Free energy of a spin-1 Heisenberg cluster of seven sites

Quantum spins a, b, c, d, e, f, g of size 1 have H = ΣJ S·S′ = a·b + b·c + b·f + b·g − (c·d + d·e + e·f + e·g). With ħ and Boltzmann's constant 1, bound F = −T ln Z at T = 2.

Bounds are rounded outwards (lower ones down, upper ones up), and the gaps between them come from the printed numbers.

There are 3⁷ = 2187 states. With X = S(S + 1) = 2, the means mₙ of Hⁿ over them are m₁ = 0, m₂ = ΣJ²XX′/3 = (4×2² + 4×2²)/3 = 32/3 and, with no triangles, m₃ = −ΣJ³XX′/6 = −(4×2² − 4×2²)/6 = 0. Exact integer traces give the next ones as 2800/9, −2320/27, 362680/27, −881104/81.

Adding angular momenta, b·(a + c + f + g) ≥ −5, −d·(c + e) ≥ −2 and −e·(f + g) ≥ −2, so H ≥ −9. Likewise b·(a + c + f + g) ≤ 4, −d·(c + e) ≤ 3 and −e·(f + g) ≤ 3, so H ≤ 10.

Z/2187 is the mean over the spectrum of φ(x) = exp(−(1/2)x), whose derivatives alternate in sign. A Gauss, Radau or Lobatto rule replaces the spectrum by a few weighted nodes with the same first K moments. It fixes none, one or both of those two ends as nodes, and the others are the roots of an orthogonal polynomial. By Hermite's remainder it overestimates Z if it has a node at −9, and otherwise underestimates it.
K = 2: Radau gives (32/275) φ(−9) + (243/275) φ(32/27) ≈ 10.47 + 0.49, so F ≥ −20.170.
   Radau gives (75/83) φ(−16/15) + (8/83) φ(10) ≈ 1.540 + 0.001, so F ≤ −16.245.
K = 3: Lobatto gives 0.06921 φ(−9) + 0.8803 φ(16/119) + 0.05045 φ(10) ≈ 6.230 + 0.823 + 0.0003, so F ≥ −19.288.
   Gauss, from the roots of 3x² − 32, gives 0.5000 φ(−4√6/3) + 0.5000 φ(4√6/3) ≈ 2.560 + 0.098, so F ≤ −17.335.
K = 4: Radau, from the roots of 1266x² − 2997x − 9952, gives 0.0297072 φ(−9) + 0.62991 φ(−1.8597) + 0.3404 φ(4.227) ≈ 2.6742 + 1.5963 + 0.0411, so F ≥ −18.304.
   Radau, from the roots of 804x² + 1665x − 6800, gives 0.357625 φ(−4.1225) + 0.622696 φ(2.0516) + 0.0196787 φ(10) ≈ 2.809 + 0.223 + 0.0001, so F ≤ −17.599.
K = 5: Lobatto, from the roots of 130017x² − 62210x − 1055080, gives 0.020878 φ(−9) + 0.5107 φ(−2.619) + 0.4576 φ(3.098) + 0.01079 φ(10) ≈ 1.879 + 1.892 + 0.097 + 7×10⁻⁵, so F ≥ −18.087.
   Gauss, from the roots of 1998x³ + 870x² − 58275x − 9280, gives 0.16878 φ(−5.5447) + 0.6344 φ(−0.1590) + 0.1968 φ(5.268) ≈ 2.700 + 0.687 + 0.014, so F ≤ −17.828.
K = 6: Radau, from the roots of x³ − 3.098x² − 20.80x + 23.13, gives 0.012882 φ(−9) + 0.30926 φ(−3.855) + 0.55144 φ(1.010) + 0.12642 φ(5.943) ≈ 1.160 + 2.125 + 0.333 + 0.006, so F ≥ −17.956.
   Radau, from the roots of x³ + 3.053x² − 23.75x − 26.79, gives 0.1120 φ(−6.190) + 0.58444 φ(−1.0368) + 0.2980 φ(4.174) + 0.005555 φ(10) ≈ 2.474 + 0.981 + 0.037 + 4×10⁻⁵, so F ≤ −17.881.

Twenty traces took 4 s. Gaps are relative to −T ln 2187 − F, which is 2.54 at the last row's midpoint, and K = 11 is skipped.
K | F ≥ | F ≤ | gap
6 | −17.956 | −17.881 | 3.0%
7 | −17.934 | −17.913 | 0.83%
8 | −17.9241 | −17.9191 | 0.20%
9 | −17.9227 | −17.9216 | 0.043%
10 | −17.92214 | −17.92192 | 0.0087%
12 | −17.9220557 | −17.9220492 | 0.00026%
13 | −17.92205392 | −17.92205297 | 3.7×10⁻⁵%
For the lower bound at K = 6, the bond-by-bond floor −12 gives −18.029, and the floor −8.89 from a certified diagonalization gives −17.954.

The susceptibility has χT = tr M²e^(−H/T)/Z, with M = ΣSᶻ. The same rules bound that trace, on the spectrum weighted by M², and it is divided by the opposite bound on Z. The mean of M² over all states is ΣX/3 = 14/3, that of M²H is (2/9)ΣJXX′ = 0, and higher powers of H give 1472/27, −160/9, 144272/81, −468320/243. With K = 12:
T | F ≥ | F ≤ | χT ≥ | χT ≤
8 | −62.187 | −62.186 | 4.709 | 4.710
4 | −32.078 | −32.077 | 4.861 | 4.862
2 | −17.923 | −17.922 | 5.543 | 5.544
1 | −12.149 | −12.145 | 7.43 | 7.48
1/2 | −10.23 | −10.14 | 8.20 | 10.60